Consistent marginals for the XZ chain with second-neighbour bonds

Each site n ∈ ℤ has a spin ½, with Pauli matrices Xₙ, Yₙ, Zₙ, and

H = Σₙ [−XₙXₙ₊₁ − 0.5 ZₙZₙ₊₁ + 0.25 (XₙXₙ₊₂ + ZₙZₙ₊₂)].

Bound the ground-state energy per site, e, by requiring a cluster's density matrix to look translation invariant.

Gaps and percentages come from the printed, rounded numbers, unless stated otherwise.

On sites 1…4, sharing each term equally among its copies gives

K = −(1/3) (X₁X₂ + X₂X₃ + X₃X₄) − (1/6) (Z₁Z₂ + Z₂Z₃ + Z₃Z₄) + (1/8) (X₁X₃ + X₂X₄ + Z₁Z₃ + Z₂Z₄),

whose translates add up to H. The sectors of K begin at −1.0155 for even parity of the number of steps down from all spins up and −0.782 for odd. The lowest is a root of 144λ⁴ − 236λ² − 80λ + 9. So e ≥ −1.016 (bounds are verified and rounded outwards). Averaged over translations, the true state has the same reduced density matrix (marginal) on sites 1, 2, 3 and on 2, 3, 4, and minimizing ⟨K⟩ under that condition raises the bound to −0.896. To see what matters, each row below requires one more operator to have the same mean on all its copies in the cluster. Each was picked for its gain and simplicity, from up to 13 tried at that step.

operator | copies' means in the previous optimal density matrix | e ≥ | part of the full gain so far
XₙXₙ₊₁ | 0.99, 0.25, 0.99 | −0.896 | 100%

The multipliers of these conditions add terms that cancel between translates. Rounded, they give the certificate

K′ = −0.25 X₁X₂ − 0.5 X₂X₃ − 0.25 X₃X₄ − 0.125 Z₁Z₂ − 0.25 Z₂Z₃ − 0.125 Z₃Z₄ + 0.125 X₁X₃ + 0.125 X₂X₄ + 0.125 Z₁Z₃ + 0.125 Z₂Z₄.

The sectors of K′ begin at (1 − √21)/4 ≈ −0.896 for even parity and −0.854 for odd. So e ≥ −0.896.

On sites 1…5, equal shares give −0.9032, and equal marginals on 1…4 and on 2…5 give −0.8665.

operator | copies' means in the previous optimal density matrix | e ≥ | part of the full gain so far | lost if only this row is dropped (from unrounded values)
XₙXₙ₊₁ | 0.95, 0.68, 0.68, 0.95 | −0.8724 | 84% | 3%
ZₙZₙ₊₁ | 0.48, 0.35, 0.35, 0.48 | −0.8674 | 98% | 14%
XₙXₙ₊₂ | 0.698, 0.701, 0.698 | −0.8668 | 99% | 1%

Rounded, the multipliers of these conditions give

K″ = −0.5 X₂X₃ − 0.5 X₃X₄ − 0.1 Z₁Z₂ − 0.15 Z₂Z₃ − 0.15 Z₃Z₄ − 0.1 Z₄Z₅ − 0.1 X₁X₃ + 0.45 X₂X₄ − 0.1 X₃X₅ + 0.1 Z₁Z₃ + 0.05 Z₂Z₄ + 0.1 Z₃Z₅.

The sectors of K″ begin at −0.86883 for even parity and −0.86883 for odd. So e ≥ −0.8689. The last row's −0.8668 uses the multipliers before rounding, and the full −0.8665 uses all the conditions, in separate certificates.

Matrix-product states of bond dimension χ give e ≤ −0.842 (χ = 2), −0.8474 (χ = 4) and −0.8476 (χ = 8 to 32). The best product state found has −0.7500, so the correlation energy is about 0.0976. The table's three lower bounds impose no condition, equal means for the terms of H, and equal marginals. The gap from the third to −0.8476 is given relative to the correlation energy.

cluster | states | no condition | terms of H | marginals | gap | time
1, 2, 3 | 8 | −0.896 | −0.896 | −0.896 | 50% | 0.02 s
1…4 | 16 | −1.016 | −0.896 | −0.896 | 50% | 0.03 s
1…5 | 32 | −0.9032 | −0.8667 | −0.8665 | 19% | 0.04 s
1…6 | 64 | −0.933 | −0.8665 | −0.8665 | 19% | 0.06 s
1…7 | 128 | −0.890 | −0.8570 | −0.8563 | 8.9% | 0.5 s

Hence −0.8563 ≤ e ≤ −0.8476. The lower bound comes from the marginals on sites 1…7, by a separate certificate that is not printed. On sites 1…7, operators outside H close 7% of the gap left at −0.8570.

uncertified mean | optimum on 4 spins | on 7 | trial state
XₙXₙ₊₁ | 0.873 | 0.844 | 0.862
ZₙZₙ₊₁ | 0.436 | 0.385 | 0.348
XₙXₙ₊₂ | 0.756 | 0.692 | 0.729
ZₙZₙ₊₂ | 0.025 | 0.030 | 0.024

The optimum has entropy under 0.01 bits on sites 1…4 but 1.00 on 1, 2, 3, a drop that no translation-invariant state can have. On 1…7 the drop is 0.27 bits.

With coefficient g on O = ZₙZₙ₊₂, equal marginals within sites 1…6 and freshly optimized trial states with χ ≤ 16 give:

g | e ≥ | e ≤ | product state | gap | ⟨O⟩ at the optimum | in the trial state
0.125 | −0.877 | −0.855 | −0.750 | 21% | 0.138 | 0.098
0.25 | −0.8665 | −0.8476 | −0.7500 | 19% | 0.030 | 0.024
0.375 | −0.868 | −0.848 | −0.750 | 20% | −0.047 | −0.043
0.5 | −0.878 | −0.858 | −0.750 | 19% | −0.103 | −0.114
0.75 | −0.964 | −0.929 | −0.752 | 20% | −0.611 | −0.622